An electron in a nanocrystal of cubic symmetry with 30 facets

In nm, the crystal is cut out by x ≤ 3 and 2x + y ≤ 8, with their images under every permutation and sign change of x, y and z. Bound the lowest eigenvalue λ of the continuum −∇² with hard walls, and the confinement energy 38.1λ/m meV for an effective mass of m = 0.2 electron masses.

Bounds are rounded outwards (lower ones down, upper ones up). Gaps, percentages and energies in meV come from the printed bounds.

facet | copies | corners | area | distance from (0, 0, 0) | copies×area/distance
x = 3 | 6 | (3, −2, −2), (3, 2, −2), (3, 2, 2), (3, −2, 2) | 16 | 3 | 32
2x + y = 8 | 24 | (3, 2, −2), (8/3, 8/3, −8/3), (8/3, 8/3, 8/3), (3, 2, 2) | 14√5/9 | 8√5/5 | 70/3

The volume is 96 + 896/9 = 1760/9, and a ball of that volume has a lower level (Faber–Krahn), so λ ≥ 0.7612. A trial state that is constant on scaled copies of the surface gives λ ≤ π²Σ(area/distance)/(3×volume) ≈ π²×55.333/(3×195.56), at most 0.9309.

The section at height z or −z has the area S = 104/3 for 0 ≤ z ≤ 2, 128/3 − 2z² for 2 ≤ z ≤ 8/3 and 256 − 128z + 16z² for 8/3 ≤ z ≤ 3. By Faber–Krahn in the plane it costs at least V = (2.4048255…)²π/S, so the lowest level of −f″ + Vf is a lower bound. With each slab's least V, integrate −f″ + Vf = 0.798f downwards from f(3) = 0:

down to z | largest S | V ≥ | −f′/f
2.8 | 23.04 | 0.788 | 5.00
2.6 | 29.15 | 0.623 | 2.48
2.4 | 31.15 | 0.583 | 1.63
2.2 | 32.99 | 0.550 | 1.19
2 | 34.67 | 0.524 | 0.916
1.8 | 34.67 | 0.524 | 0.727
1.6 | 34.67 | 0.524 | 0.586
1.4 | 34.67 | 0.524 | 0.475
1.2 | 34.67 | 0.524 | 0.384
1 | 34.67 | 0.524 | 0.305
0.8 | 34.67 | 0.524 | 0.236
0.6 | 34.67 | 0.524 | 0.173
0.4 | 34.67 | 0.524 | 0.114
0.2 | 34.67 | 0.524 | 0.057
0 | 34.67 | 0.524 | 0.0024

With no node and f still growing at the middle, λ ≥ 0.798. Among states even under x → −x, y → −y and z → −z, Liu's Crouzeix–Raviart bound (11856 faces) puts the first two levels above 0.791 and 2.56. Given the second, Lehmann–Goerisch turns each Ritz upper bound into a lower one, here with polynomials on 138 tetrahedra:

degree | functions | lower | upper | gap/upper | time
2 | 181 | 0.8300 | 0.8371 | 0.85% | 20 ms
3 | 612 | 0.83211 | 0.83261 | 0.060% | 70 ms
4 | 1454 | 0.83224 | 0.83241 | 0.020% | 0.2 s
6 | 4923 | 0.832304 | 0.832331 | 0.0032% | 1.1 s

With 0.832304 ≤ λ ≤ 0.832331, the energy is 158.553 to 158.560 meV, of which Faber–Krahn proves 91% and the slices 96%. The lowest level that is odd under x → −x lies in [1.67135, 1.67193], by the same method, so it is 159.83 to 159.95 meV higher.